Two strictly correlated electrons in a dot of 10 squares

In the continuous plane, the density ρ is constant on unit squares, listed with their lowest corners: A (0,0) 0.3, B (2,0) 0.1, C (0,1) 0.25, D (1,1) 0.3, E (2,1) 0.1, F (0,2) 0.2, G (1,2) 0.35, H (2,2) 0.1, J (0,3) 0.15, K (2,3) 0.15. Pairs at distance d repel with w = 1/d. V is the least mean repulsion of any plan, a joint distribution of the 2 positions with density ρ.

Bounds on V are rounded outwards (lower ones down, upper ones up). Gaps come from the printed numbers.

With ∫rρ = (2.55, 3.85) and ∫r²ρ ≈ 14.13, the mean d² of a pair is at most about 2(14.13 − 21.33/2) = 6.93, which would need a fixed centre of mass. As w is falling and convex in d², V ≥ 0.379.

A plan on cell centres becomes a continuous one, with the same distances, when all particles slide together across their cells. This one gives V ≤ 0.462:
probability | cells | d² | repulsion, rounded
0.3 | AG | 5 | 0.447
0.1 | BF | 8 | 0.354
0.05 | CE | 4 | 0.500
0.05 | CG | 2 | 0.707
0.1 | CH | 5 | 0.447
0.05 | CK | 8 | 0.354
0.05 | DF | 2 | 0.707
0.15 | DJ | 5 | 0.447
0.1 | DK | 5 | 0.447
0.05 | EF | 5 | 0.447

For a lower bound, take any plan and round each coordinate up or down at random, independently and without bias, to a mesh of spacing h. That adds a variance of h²/6 on average, so if w″ ≤ κ the repulsion rises by at most κh²/6 for each pair and axis, or κh²/3 in all. Lowering 1/d to (3c² − d²)/(2c³) for d < c makes κ = 2/c³. Whatever the plan, each cell's weight goes equally to its corners, giving node occupations m. So for any potential u on the nodes, the rounded plan costs at least the mesh bound, Σmu + min(repulsion − Σu), minimized over all their configurations. For h = 1 and c = 2.5, with an optimal u rounded:
y = 0, x = 0, 1, 2, 3: m = 0.075, 0.075, 0.025, 0.025; u = 0.05, 0.067, 0.05, 0.011
y = 1, x = 0, 1, 2, 3: m = 0.1375, 0.2125, 0.125, 0.05; u = 0.126, 0.205, 0.166, 0.076
y = 2, x = 0, 1, 2, 3: m = 0.1125, 0.275, 0.2125, 0.05; u = 0.168, 0.264, 0.232, 0.093
y = 3, x = 0, 1, 2, 3: m = 0.0875, 0.175, 0.15, 0.0625; u = 0.115, 0.195, 0.156, 0.076
y = 4, x = 0, 1, 2, 3: m = 0.0375, 0.0375, 0.0375, 0.0375; u = 0.039, 0.056, 0.039, 0
Rounded down, Σmu is 0.3185 and the minimum is 0.0712, with particles at (0, 0) and (1, 3).

Finer meshes, with upper bounds from sliding plans across cells of side h (the best of which stands for V in gap/V), give
h | nodes | c | mesh bound | κh²/3, rounded up | V ≥ | V ≤ | gap/V | time
1 | 20 | 2.5 | 0.389 | 0.043 | 0.346 | 0.462 | 27% | 0.02 s
1/2 | 59 | 2.3 | 0.410 | 0.014 | 0.396 | 0.435 | 9.2% | 0.03 s
1/3 | 118 | 2.2 | 0.4171 | 0.0070 | 0.4101 | 0.4295 | 4.6% | 0.04 s
1/4 | 197 | 2.2 | 0.4181 | 0.0040 | 0.4141 | 0.4276 | 3.2% | 0.07 s
1/6 | 415 | 2.2 | 0.4189 | 0.0018 | 0.4171 | 0.4261 | 2.1% | 0.3 s
1/8 | 713 | 2.1 | 0.4218 | 0.0012 | 0.4206 | 0.4256 | 1.2% | 1 s

Averages over the finest plan (uncertified):
one electron in | its partner's position | distance
A, around (0.5, 0.5) | (1.5, 2.5) | 2.3
B, around (2.5, 0.5) | (0.9, 2.4) | 2.5
C, around (0.5, 1.5) | (2.4, 2.7) | 2.4
D, around (1.5, 1.5) | (0.9, 3.2) | 2.3
E, around (2.5, 1.5) | (0.4, 2.2) | 2.3
F, around (0.5, 2.5) | (2.3, 1.2) | 2.3
G, around (1.5, 2.5) | (0.7, 0.5) | 2.3
H, around (2.5, 2.5) | (0.4, 1.5) | 2.4
J, around (0.5, 3.5) | (1.5, 1.4) | 2.3
K, around (2.5, 3.5) | (1.0, 1.5) | 2.6